Anticommuting sets for six Majorana fermions with six couplings

The γᵢ are Hermitian, with γᵢγⱼ + γⱼγᵢ = 2δᵢⱼ, and act on 8 states, of both fermion parities. A string is a Hermitian product such as iγ₁γ₂, and squares to 1. Enclose the lowest eigenvalue E₀ of
  (a) H = −2iγ₂γ₄ − iγ₃γ₆ − 2iγ₅γ₆ + 2γ₁γ₂γ₃γ₅ − 3γ₁γ₂γ₃γ₆ − 3γ₂γ₃γ₄γ₆
  (b) H = −2iγ₂γ₄ + 3iγ₃γ₆ + 2iγ₅γ₆ − 2γ₁γ₂γ₃γ₅ − 2γ₁γ₂γ₃γ₆ + 2γ₂γ₃γ₄γ₆
  (c) H = −iγ₂γ₄ − 2iγ₃γ₆ − 2iγ₅γ₆ + 2γ₁γ₂γ₃γ₅ − 2γ₁γ₂γ₃γ₆ + γ₂γ₃γ₄γ₆

Bounds are rounded outwards (lower ones down, upper ones up). Percentages come from the rounded numbers as printed.

(a) Giving each term its own lowest eigenvalue, E₀ ≥ −13. These terms anticommute:
  iγ₂γ₄ with γ₁γ₂γ₃γ₅, γ₁γ₂γ₃γ₆
  iγ₃γ₆ with iγ₅γ₆, γ₁γ₂γ₃γ₅
  iγ₅γ₆ with γ₁γ₂γ₃γ₅, γ₁γ₂γ₃γ₆, γ₂γ₃γ₄γ₆
  γ₁γ₂γ₃γ₅ with γ₁γ₂γ₃γ₆
  γ₁γ₂γ₃γ₆ with γ₂γ₃γ₄γ₆
A sum Σ aP of mutually anticommuting strings squares to Σ a², so it is at least −√(Σ a²). Splitting the terms into such groups,
  −2iγ₂γ₄ + 2γ₁γ₂γ₃γ₅ ≥ −√(4 + 4) = −2√2
  −3γ₁γ₂γ₃γ₆ − 3γ₂γ₃γ₄γ₆ − 2iγ₅γ₆ ≥ −√(9 + 9 + 4) = −√22
  −iγ₃γ₆ ≥ −1
and E₀ ≥ −1 − 2√2 − √22 ≥ −8.5189.

Putting a = ⟨P⟩ gives Σ⟨P⟩² ≤ 1 on any such set. These inequalities can be added with weights, even where the sets overlap. The weighted sets
  2 × {iγ₂γ₄, γ₁γ₂γ₃γ₅, γ₁γ₂γ₃γ₆}
  1 × {iγ₃γ₆, iγ₅γ₆, γ₁γ₂γ₃γ₅}
  3 × {iγ₅γ₆, γ₁γ₂γ₃γ₆, γ₂γ₃γ₄γ₆}
add up to 2⟨iγ₂γ₄⟩² + ⟨iγ₃γ₆⟩² + 4⟨iγ₅γ₆⟩² + 3⟨γ₁γ₂γ₃γ₅⟩² + 5⟨γ₁γ₂γ₃γ₆⟩² + 3⟨γ₂γ₃γ₄γ₆⟩² ≤ 6. By Cauchy–Schwarz, with each squared coupling divided by its coefficient in that sum,
  ⟨H⟩² ≤ 6·(4/2 + 1 + 4/4 + 4/3 + 9/5 + 9/3) = 304/5,
so E₀ ≥ −4√95/5 ≥ −7.7975.

For an upper bound, start from the uniform mixture with γ₁γ₂γ₃γ₅ = −1, γ₂γ₃γ₄γ₆ = 1. With c = cos θ and s = sin θ, U = exp(iθG/2) has U†PU = cP + i·sPG if P anticommutes with G. Apply U in turn for
  G = γ₁γ₂γ₅γ₆, c₁ = 3/5, s₁ = −4/5
  G = iγ₁γ₄, c₂ = 15/17, s₂ = −8/17
  G = γ₂γ₃γ₄γ₅, c₃ = 12/13, s₃ = 5/13
Only products of the fixed strings have nonzero means in the starting state, so ⟨iγ₂γ₄⟩ = −s₁c₂ = 12/17, ⟨iγ₃γ₆⟩ = −s₁c₃ = 48/65, ⟨iγ₅γ₆⟩ = c₂s₃ = 75/221, ⟨γ₁γ₂γ₃γ₅⟩ = −c₁c₂c₃ = −108/221, ⟨γ₁γ₂γ₃γ₆⟩ = −s₂ = 8/17, ⟨γ₂γ₃γ₄γ₆⟩ = c₂c₃ = 180/221. This gives ⟨H⟩ = −2·(12/17) − 48/65 − 2·(75/221) + 2·(−108/221) − 3·(8/17) − 3·(180/221) = −498/65 ≤ −7.6615.

Hence −7.7975 ≤ E₀ ≤ −7.6615, a gap of 1.8% of the trial energy's depth below the spectrum's mean (at 0). Numerically (uncertified) E₀ ≈ −7.7112, so the lower bound has 63% of the slack.

(b) Term by term, E₀ ≥ −13. Grouping the terms,
  −2γ₁γ₂γ₃γ₅ + 3iγ₃γ₆ + 2iγ₅γ₆ ≥ −√(4 + 9 + 4) = −√17
  −2γ₁γ₂γ₃γ₆ + 2γ₂γ₃γ₄γ₆ ≥ −√(4 + 4) = −2√2
  −2iγ₂γ₄ ≥ −2
and E₀ ≥ −2 − 2√2 − √17 ≥ −8.9516.

The weighted sets
  2 × {iγ₂γ₄, γ₁γ₂γ₃γ₅, γ₁γ₂γ₃γ₆}
  3 × {iγ₃γ₆, iγ₅γ₆, γ₁γ₂γ₃γ₅}
  2 × {iγ₅γ₆, γ₁γ₂γ₃γ₆, γ₂γ₃γ₄γ₆}
add up to 2⟨iγ₂γ₄⟩² + 3⟨iγ₃γ₆⟩² + 5⟨iγ₅γ₆⟩² + 5⟨γ₁γ₂γ₃γ₅⟩² + 4⟨γ₁γ₂γ₃γ₆⟩² + 2⟨γ₂γ₃γ₄γ₆⟩² ≤ 7. By Cauchy–Schwarz,
  ⟨H⟩² ≤ 7·(4/2 + 9/3 + 4/5 + 4/5 + 4/4 + 4/2) = 336/5,
so E₀ ≥ −8.1976.

For an upper bound, start from the uniform mixture with iγ₂γ₄ = 1, iγ₃γ₆ = −1. Apply U in turn for
  G = γ₁γ₃γ₄γ₆, c₁ = 15/17, s₁ = −8/17
  G = iγ₃γ₅, c₂ = 24/25, s₂ = 7/25
  G = γ₁γ₂γ₅γ₆, c₃ = 24/25, s₃ = 7/25
Then ⟨iγ₂γ₄⟩ = c₁c₃ = 72/85, ⟨iγ₃γ₆⟩ = −c₂c₃ = −576/625, ⟨iγ₅γ₆⟩ = −s₂ = −7/25, ⟨γ₁γ₂γ₃γ₅⟩ = c₂s₃ = 168/625, ⟨γ₁γ₂γ₃γ₆⟩ = −s₁c₂c₃ = 4608/10625, ⟨γ₂γ₃γ₄γ₆⟩ = −c₁c₂ = −72/85. This gives ⟨H⟩ = −2·(72/85) + 3·(−576/625) + 2·(−7/25) − 2·(168/625) − 2·(4608/10625) + 2·(−72/85) ≤ −8.1180.

Hence −8.1976 ≤ E₀ ≤ −8.1180, a gap of 0.98% of the trial energy's depth below the spectrum's mean (at 0). Numerically E₀ ≈ −8.1553, so the lower bound has 53% of the slack.

(c) Term by term, E₀ ≥ −10. Grouping the terms,
  2γ₁γ₂γ₃γ₅ − 2iγ₃γ₆ − 2iγ₅γ₆ ≥ −√(4 + 4 + 4) = −2√3
  −2γ₁γ₂γ₃γ₆ + γ₂γ₃γ₄γ₆ ≥ −√(4 + 1) = −√5
  −iγ₂γ₄ ≥ −1
and E₀ ≥ −1 − 2√3 − √5 ≥ −6.7002.

The weighted sets
  3 × {iγ₂γ₄, γ₁γ₂γ₃γ₅, γ₁γ₂γ₃γ₆}
  5 × {iγ₃γ₆, iγ₅γ₆, γ₁γ₂γ₃γ₅}
  3 × {iγ₅γ₆, γ₁γ₂γ₃γ₆, γ₂γ₃γ₄γ₆}
add up to 3⟨iγ₂γ₄⟩² + 5⟨iγ₃γ₆⟩² + 8⟨iγ₅γ₆⟩² + 8⟨γ₁γ₂γ₃γ₅⟩² + 6⟨γ₁γ₂γ₃γ₆⟩² + 3⟨γ₂γ₃γ₄γ₆⟩² ≤ 11. By Cauchy–Schwarz,
  ⟨H⟩² ≤ 11·(1/3 + 4/5 + 4/8 + 4/8 + 4/6 + 1/3) = 517/15,
so E₀ ≥ −5.8709.

For an upper bound, start from the uniform mixture with iγ₁γ₂ = −1, iγ₃γ₆ = 1. Apply U in turn for
  G = iγ₅γ₆, c₁ = 15/17, s₁ = 8/17
  G = iγ₃γ₅, c₂ = 15/17, s₂ = 8/17
Then ⟨iγ₂γ₄⟩ = ⟨γ₂γ₃γ₄γ₆⟩ = 0, ⟨iγ₃γ₆⟩ = ⟨γ₁γ₂γ₃γ₆⟩ = c₁c₂ = 225/289, ⟨iγ₅γ₆⟩ = c₁s₂ = 120/289, ⟨γ₁γ₂γ₃γ₅⟩ = −s₁ = −8/17. This gives ⟨H⟩ = −2·(225/289) − 2·(120/289) + 2·(−8/17) − 2·(225/289) = −1412/289 ≤ −4.8858.

Hence −5.8709 ≤ E₀ ≤ −4.8858, a gap of 20% of the trial energy's depth below the spectrum's mean (at 0). Numerically E₀ ≈ −5.0190, so the lower bound has 86% of the slack.